Bounds on the lowest ²Σu⁺ and ⁴Σu⁺ levels of Li₂He₂⁷⁺ (line with spacings R, 2R and R, R = 1 bohr)

Three electrons move in the continuum around fixed nuclei: He(1), Li(1), Li(2) and He(2) lie on a line in that order, with spacings R, 2R and R, where R = 1. In atomic units Ĥ = h₁ + h₂ + h₃ + 1/r₁₂ + 1/r₁₃ + 1/r₂₃, with h = −∇²/2 − 2/r_He(1) − 3/r_Li(1) − 3/r_Li(2) − 2/r_He(2). Energies omit the nuclear repulsion, 2·6/1 + 9/2 + 2·6/3 + 4/4 = 21.5. The point group is D∞h, of whose rotations about the z axis only multiples of 45° are used to sort the states. In each of the sectors ²Σu⁺ (transforming like z) and ⁴Σu⁺, the levels are E₀ ≤ E₁ ≤ …, with each multiplet counted once. Enclose E₀.

Bounds are rounded outwards (lower ones and ρ down, upper ones up). Percentage gaps come from the printed numbers.

The simplest bound unites the centres. With the hydrogen-like g_A = −∇²/2 − 10/r_A, h = (1/5)g_He(1) + (3/10)g_Li(1) + (3/10)g_Li(2) + (1/5)g_He(2), so dropping the repulsion and filling each g's shells gives at least −112.5 for doublets (1s² 2s) and −75 for quartets (1s 2s 2p). The states of h below −2.54 are counted by the eigenvalues above 1 of its Birman–Schwinger kernel. Expanding that in 2024 Sturmians, with a bound on the rest, shows that eigenvalue number 24 is at most 0.986, so there are only 23: 5×σg + 4×σu + 3×πu + 2×πg + δg + δu. Gaussian orbitals |i⟩ approximate those, and 2×σg + 2×σu + πg + 2×πu more allow for correlation. Bounds on their residuals prove h ≥ Σ eᵢ|i⟩⟨i| − 2.54(1 − P), where P projects on all 33. These are the main ones used below, with their radius about the centre of charge, their mean inverse distance from each kind of centre (which shows where they sit) and their e:

orbital | √⟨r²⟩ | ⟨1/r_He(1)⟩ | ⟨1/r_Li(1)⟩ | e
1σg | 1.21 | 0.72 | 1.70 | −8.782
1σu | 1.24 | 0.74 | 1.73 | −8.677
2σg | 1.82 | 1.13 | 0.79 | −5.921
2σu | 1.98 | 1.23 | 0.84 | −5.685
1πu | 1.5 | 0.52 | 0.75 | −4.648
3σg | 1.5 | 0.59 | 0.96 | −4.549
1πg | 1.8 | 0.58 | 0.73 | −4.232
4σg | 2.0 | 0.57 | 0.62 | −3.442
1δg | 2.0 | 0.41 | 0.52 | −3.140

Without repulsion a configuration has its bare energy, the sum of its e. Bazley's projection restores part of the repulsion: by Cauchy–Schwarz, 1/r₁₂ is at least the operator that is (Q r₁₂ Q)⁻¹ on a set Q of orbital pairs and 0 elsewhere. One use of it is to split Ĥ into pairs, as half the sum of hᵢ + hⱼ + 2/rᵢⱼ. Each term is then above −16.535 (³Σu⁺) as a triplet and −16.540 (¹Σg⁺) as a singlet. That gives (3/4)(−16.535 − 16.540) ≥ −24.807 for doublets, which have on average 3/2 pairs of each kind, and (3/2)(−16.535) ≥ −24.803 for quartets, whose three pairs are all triplets. With the three projected repulsions kept together, a state with an electron outside P is only known to lie above the other two electrons' bound plus that electron's −2.54. That is a ceiling on the bounds, at −17.003 − 2.54 = −19.543 for doublets and −16.994 − 2.54 = −19.534 for quartets. With all pairs in Q, the sectors with the lowest bounds are:

sector | lowest configuration | bare | configurations | E₀ ≥
²Σu⁺ | (1σg)² 1σu | −8.782 − 8.782 − 8.677 = −26.241 | 868 | −23.771
²Σg⁺ | 1σg (1σu)² | −8.782 − 8.677 − 8.677 = −26.136 | 872 | −23.657
²Πu | (1σg)² 1πu | −8.782 − 8.782 − 4.648 = −22.212 | 1177 | −20.377
²Πg | 1σg 1σu 1πu | −8.782 − 8.677 − 4.648 = −22.107 | 1167 | −20.320
²Δg | (1σg)² 1δg | −8.782 − 8.782 − 3.140 = −20.704 | 720 | ceiling
⁴Σu⁺ | 1σg 1σu 2σg | −8.782 − 8.677 − 5.921 = −23.380 | 364 | −21.658
⁴Σg⁺ | 1σg 1σu 2σu | −8.782 − 8.677 − 5.685 = −23.144 | 355 | −21.467
⁴Πg | 1σg 1σu 1πu | −8.782 − 8.677 − 4.648 = −22.107 | 552 | −20.387
⁴Πu | 1σg 1σu 1πg | −8.782 − 8.677 − 4.232 = −21.691 | 536 | −20.022
⁴Δu | 1σg 1σu 1δg | −8.782 − 8.677 − 3.140 = −20.599 | 326 | ceiling

The next bare energies in ²Σu⁺ are 1σg 1σu 2σg at −23.380, (1σg)² 2σu at −23.249 and (1σu)² 2σu at −23.039. The next bare energies in ⁴Σu⁺ are 1σg 1σu 3σg at −22.008, 1σg 1σu 4σg at −20.901 and 1σg 2σg 2σu at −20.388. With Q limited to pairs of the lowest orbitals (37 s in all), the ceiling and the first two levels' bounds are:

orbitals | ²Σu⁺ ceiling | E₀ ≥ | E₁ ≥ | ⁴Σu⁺ ceiling | E₀ ≥ | E₁ ≥
2 | −19.564 | −23.988 | −22.937 | −19.555 | −22.937 | −21.565
3 | −19.551 | −23.964 | −22.697 | −19.543 | −21.906 | −21.553
4 | −19.550 | −23.940 | −21.637 | −19.540 | −21.727 | −21.550
7 | −19.549 | −23.902 | −21.618 | −19.539 | −21.710 | −20.442
11 | −19.547 | −23.879 | −21.602 | −19.537 | −21.696 | −20.351
23 | −19.547 | −23.868 | −21.582 | −19.536 | −21.680 | −20.339
27 | −19.544 | −23.819 | −21.568 | −19.535 | −21.667 | −20.288
33 | −19.543 | −23.771 | −21.556 | −19.534 | −21.658 | −20.273

For a normalized ψ of K symmetrized correlated Gaussians, λ = ⟨Ĥ⟩ is an upper bound and r = (Ĥ − λ)ψ is the residual. If λ < ρ ≤ E₁, then (Ĥ − E₀)(Ĥ − ρ) ≥ 0, which gives Temple's E₀ ≥ λ − ‖r‖²/(ρ − λ). Even with half its kinetic energy, h is certified to stay above −16.6. So with T the electrons' kinetic energy and any s > 0, Ĥ + c ≥ (T + s)/2 for c = 49.8 + s/2. Dividing the product by Ĥ + c discounts the residual's short wavelengths, and gives the weighted bound E₀ ≥ λ − μ(ρ + c)/(ρ − λ) for a certified μ ≥ 2⟨r|(T + s)⁻¹|r⟩. Both norms are rounded up far enough to cover the rounding of λ.

²Σu⁺ has ρ = −21.556, s = 10 and c = 54.8:

K | λ | ‖r‖² | μ | Temple's bound | weighted bound | seconds
2 | −22.530 | 64.0 | 1.43 | −88.3 | −71.338 | 0.2
4 | −23.197 | 57.5 | 0.643 | −58.3 | −36.224 | 0.5
8 | −23.436 | 41.4 | 0.275 | −45.5 | −28.299 | 1.0
16 | −23.550 | 26.8 | 0.115 | −37.0 | −25.468 | 2.4
32 | −23.599 | 19.4 | 0.0388 | −33.10 | −24.231 | 7.8
64 | −23.614 | 9.55 | 0.0111 | −28.26 | −23.794 | 25
128 | −23.6188 | 5.25 | 0.00252 | −26.17 | −23.6595 | 84

In the last row ρ − λ = 2.0628, so the weighted bound subtracts 0.00252·33.244/2.0628 ≤ 0.0407.

⁴Σu⁺ has ρ = −20.273, s = 10 and c = 54.8:

K | λ | ‖r‖² | μ | Temple's bound | weighted bound | seconds
2 | −20.361 | 56.3 | 1.47 | −660.2 | −597.119 | 0.2
4 | −21.055 | 52.5 | 0.710 | −88.2 | −52.404 | 0.4
8 | −21.364 | 39.4 | 0.360 | −57.5 | −32.757 | 0.9
16 | −21.517 | 29.8 | 0.155 | −45.5 | −25.819 | 2.2
32 | −21.581 | 16.7 | 0.0468 | −34.4 | −22.817 | 6.0
64 | −21.600 | 10.3 | 0.0127 | −29.37 | −21.931 | 20
128 | −21.6049 | 5.30 | 0.00255 | −25.59 | −21.6711 | 79

In the last row ρ − λ = 1.3319, so the weighted bound subtracts 0.00255·34.527/1.3319 ≤ 0.0662.

Here are the lower bounds together. In brackets is each one's gap to the best upper bound, relative to the ionization energy (the ion's ground energy, from a separate trial function, less this level's upper bound: −16.991 + 23.618 = 6.627 for ²Σu⁺) and the mean electron repulsion (1.722 for ⁴Σu⁺).

method | ²Σu⁺ | ⁴Σu⁺
united centres | −112.5 (1341%) | −75 (3101%)
bare | −26.241 (40%) | −23.380 (103%)
pairs | −24.807 (18%) | −24.803 (186%)
Bazley, 33 orbitals | −23.771 (2.3%) | −21.658 (3.1%)
Temple | −26.17 (38%) | −25.59 (231%)
weighted | −23.6595 (0.61%) | −21.6711 (3.8%)
E₀ ∈ | [−23.6595, −23.6188] | [−21.658, −21.6049]

⁴Σu⁺ − ²Σu⁺ is in [1.9608, 2.0546], and the first row whose bound on ⁴Σu⁺ proves that order is "bare". Adding 21.5 for the centres puts ²Σu⁺ above −2.160, at least 9.562 above separated ground-state Li⁺ + Li²⁺ + He²⁺ + He²⁺ (at most −(3 − 5/16)² − 9/2 ≤ −11.722, by a screened 1s² trial function). Adding 21.5 for the centres puts ⁴Σu⁺ above −0.158, at least 10.842 above separated ground-state Li²⁺ + Li²⁺ + He⁺ + He²⁺ (−9/2 − 9/2 − 2 = −11). With only ²Σg⁺ ≥ −23.657 from Bazley's projection, this does not prove ²Σu⁺ to be the lowest doublet. The lowest quartet is ⁴Σu⁺, as the same methods give ⁴Σg⁺ ≥ −21.467, ⁴Πg ≥ −20.387, ⁴Πu ≥ −20.022 and at least −19.534 in every other sector. The last trial functions have these means, which are not bounds (Σ runs over the electrons or their pairs, and equivalent centres are averaged):

state | kinetic energy | r₁₂ | Σ1/rᵢⱼ | Σ1/r_He(1) | Σ1/r_Li(1)
²Σu⁺ | 11.651 | 1.85 | 2.443 | 2.267 | 4.774
⁴Σu⁺ | 11.882 | 2.16 | 1.722 | 2.617 | 4.124